Relaxation rate of a kinetically constrained spin chain

In equilibrium the sites of an infinite chain independently hold 0 or 1, with probabilities 2/3 and 1/3. Site i is redrawn at rate 1 in the surroundings 0·00, 0·10, 0·11, 1·10, 1·11 and at rate 2 in the surroundings 0·01, 1·00 (the dot is site i), and is frozen otherwise. Bound the generator's gap Δ.

All bounds are rounded outwards (lower ones down, upper ones up). The percentage width comes from the printed bounds, as does the percentage after “at least”, which is rounded down.

Minus the generator is H = Σhᵢ, where hᵢ = g(1 − average over site i), and the rate g depends on the context, which is written with a dot for that site. A site with 11 on its right is always mobile, so that string can spread to free any site, and only constants are invariant.

On 2 free sites (in parentheses) between fixed ones, the slowest blocks of H are
0(00,01,10,11)00: [[2,−1,−1,0], [−2,3,0,−1], [−2,0,4,−2], [0,−2,−4,6]]/3, characteristic polynomial x(x − 1)(3x² − 12x + 10), eigenvalues 0, 1, (6 − √6)/3, (6 + √6)/3
0(00,01,10,11)01: [[3,−2,−1,0], [−4,5,0,−1], [−2,0,2,0], [0,−2,0,2]]/3, characteristic polynomial x(x − 1)(3x² − 9x + 4), eigenvalues 0, (9 − √33)/6, 1, (9 + √33)/6
0(00,01,10,11)10 (and 1 more with this spectrum): [[3,−1,−2,0], [−2,3,0,−1], [−4,0,5,−1], [0,−2,−2,4]]/3, characteristic polynomial x(x − 1)(3x² − 12x + 11), eigenvalues 0, 1, (6 − √3)/3, (6 + √3)/3
1(00,01,10,11)01: [[4,−2,−2,0], [−4,5,0,−1], [−4,0,4,0], [0,−2,0,2]]/3, characteristic polynomial x(9x³ − 45x² + 64x − 24), eigenvalues 0, 0.593, 1.61, 2.80
1(00,01,10,11)10 (and 1 more with this spectrum): [[1,−1,0,0], [−2,3,0,−1], [0,0,1,−1], [0,−2,−2,4]]/3, characteristic polynomial x(x − 1)(3x² − 6x + 1), eigenvalues 0, (3 − √6)/3, 1, (3 + √6)/3

On 3 free sites, the slowest blocks of H are
0(000,001,010,011,100,101,110,111)01: [[4,−2,−1,0,−1,0,0,0], [−4,7,0,−1,0,−2,0,0], [−2,0,3,0,0,0,−1,0], [0,−2,0,3,0,0,0,−1], [−2,0,0,0,6,−2,−2,0], [0,−4,0,0,−4,9,0,−1], [0,0,−2,0,−4,0,6,0], [0,0,0,−2,0,−2,0,4]]/3, eigenvalues 0, 0.566, 1.12, 1.17, 1.61, …
1(000,001,010,011,100,101,110,111)01: [[5,−2,−1,0,−2,0,0,0], [−4,5,0,−1,0,0,0,0], [−2,0,3,0,0,0,−1,0], [0,−2,0,3,0,0,0,−1], [−4,0,0,0,8,−2,−2,0], [0,0,0,0,−4,5,0,−1], [0,0,−2,0,−4,0,6,0], [0,0,0,−2,0,−2,0,4]]/3, eigenvalues 0, 0.566, 0.892, 1.12, 1.71, …
1(000,001,010,011,100,101,110,111)10 (and 1 more with this spectrum): [[5,−1,−2,0,−2,0,0,0], [−2,3,0,−1,0,0,0,0], [−4,0,6,−1,0,0,−1,0], [0,−2,−2,5,0,0,0,−1], [−4,0,0,0,5,−1,0,0], [0,0,0,0,−2,3,0,−1], [0,0,−2,0,0,0,3,−1], [0,0,0,−2,0,−2,−2,6]]/3, characteristic polynomial x(x − 1)(81x⁶ − 891x⁵ + 3870x⁴ − 8436x³ + 9647x² − 5441x + 1186), eigenvalues 0, 0.688, 0.742, 1, 1.63, …

A short certificate, checked exactly, is M = 0.48{h₁,h₂} + 0.52{h₂,h₃} + {h₁,h₃} + ΣᵢΣ_P aᵢ(P) g(P) Pᵢ ≥ 0, where h = Σg(P) P, with one projector P for each context:
context | g | a₁, a₂, a₃ | g − Σa
0·00 | 1 | 0.17, 0.12, 0.24 | 0.47
0·01 | 2 | −0.05, 0.65, 0.93 | 0.47
0·10 | 1 | 0.05, 0.2, 0.28 | 0.47
0·11 | 1 | 0.14, 0.1, 0.29 | 0.47
1·00 | 2 | 1.4, 0.34, −0.21 | 0.47
1·10 | 1 | 0.2, 0.43, −0.1 | 0.47
1·11 | 1 | 0.4, 0.3, −0.17 | 0.47
The anticommutators have total weight 1 at each distance up to 2, as in H², and farther terms commute and have products ≥ 0. So the translates of M add up to at most H² − 0.47H, and Δ ≥ 0.47.

Upper bounds. A test function Σₓe^(ikx)uₓ gives Δ ≤ f/S, its Dirichlet form over its variance, per site. Below, [w] is 1 where the string w occurs and 0 elsewhere. For u = [0] at k = 0, f sums probability × rate × |change|² over one direction of each move that contributes: (1→0)1 1/9 × 2/3 × 1; 0(1→0)00 8/81 × 2/3 × 1; 0(1→0)01 4/81 × 4/3 × 1; 1(1→0)00 4/81 × 4/3 × 1. S is the Fourier sum of the covariances at all distances, and both come from unrounded values. The best few distinct bounds from each length of string, with k the best multiple of π/2 or π/3 for each u:
u | mean | covariance at distance 0, 1, … | k | S | f | Δ ≤
[0] | 2/3 | 2/9 | 0 | 2/9 | 22/81 | 11/9
[00] | 4/9 | 20/81, 8/81 | 0 | 4/9 | 52/81 | 13/9
[01] | 2/9 | 14/81, −4/81 | π | 22/81 | 86/243 | 43/33
[000] | 8/27 | 152/729, 80/729, 32/729 | 0 | 376/729 | 568/729 | 71/47
[010] | 4/27 | 92/729, −16/729, 8/729 | π | 140/729 | 64/243 | 48/35
[0000] | 16/81 | 1040/6561, 608/6561, 320/6561, 128/6561 | 0 | 3152/6561 | 5056/6561 | 316/197
[00000] | 32/243 | 0.114, 0.0704, 0.0412, 0.0217, … | 0 | 0.398 | 0.699 | 1.76
[000000] | 64/729 | 0.0801, 0.0508, 0.0313, 0.0183, … | 0 | 0.308 | 0.597 | 1.94
Optimizing u on 2, 3, 7, 9 sites (2, 4, 64, 256 parameters, 0.5 s) gives Δ ≤ 1.21, 1.20, 1.04677, 1.04674 at k = 0, π, 0, 0.

Lower bounds. Let εₘ be the least nonzero level of m consecutive terms with the worst fixed boundary. Terms more than 2 apart commute, so their products are ≥ 0, and ‖h‖ ≤ 2. Squaring the block and adding its translates, as Knabe did, then gives Δ ≥ (mεₘ − 2² × 2)/(m − 2), which no length below makes positive. More flexibly, a semidefinite program makes Σᵢⱼhᵢhⱼ/(m − |i − j|) − γΣhᵢ/m + Y⊗1 − 1⊗Y ≥ 0 on the block, where Y acts on the excited states of m − 1 terms, within each class of strings that they connect. Over all translates Y cancels and only distant products are missing, so H² ≥ γH and Δ ≥ γ.
m | largest matrix | εₘ ≥ | that boundary | unknowns in Y | γ | seconds
3 | 8 | 0.5656 | 0…01 | 48 | 0.658 | 0.05
4 | 16 | 0.5657 | 0…01 | 224 | 1.0417 | 0.09
5 | 32 | 0.5657 | 0…01 | 960 | 1.0444 | 0.4
6 | 64 | 0.5657 | 0…01 | 3968 | 1.04670 | 11
7 | 128 | 0.5657 | 0…01 | – | not run | 0.07
8 | 256 | 0.5657 | 0…01 | – | not run | 0.3

What mattered at m = 5. Each version of that inequality is limited by a worst block state (uncertified), whose products at distance 0, 1, … add up to about the best γ, in units of its energy. With Y = 0 it has 49, 9, 42, <1, <1% of its energy on successive terms, whereas Y forces equal shares.
version | % of its energy in the leading contexts | products by distance | γ
Y = 0 | 1·00: 30, 0·00: 17, 1·11: 14, 1·10: 12, the rest: 27 | 1.417, −0.046, −1.035, 0.014, 0.004 | 0.354
no products beyond distance 2 | 0·00: 30, 0·10: 20, 0·01: 14, 1·00: 13, the rest: 23 | 1.272, −0.277, −0.219 | 0.776
full | 0·10: 26, 0·00: 17, 1·00: 15, 0·01: 13, the rest: 29 | 1.286, −0.208, −0.193, 0.158, 0.001 | 1.0444

So 1.04670 ≤ Δ ≤ 1.04674, a width of 0.0038% of the upper bound. The level ε₈ ≤ 0.5658, with ≈0, ≈0, ≈0, ≈0, ≈0, 1, 74, 25% of its energy on successive terms (averaged over its degenerate states), lies at least 45% below Δ: the ends put it inside the bulk gap.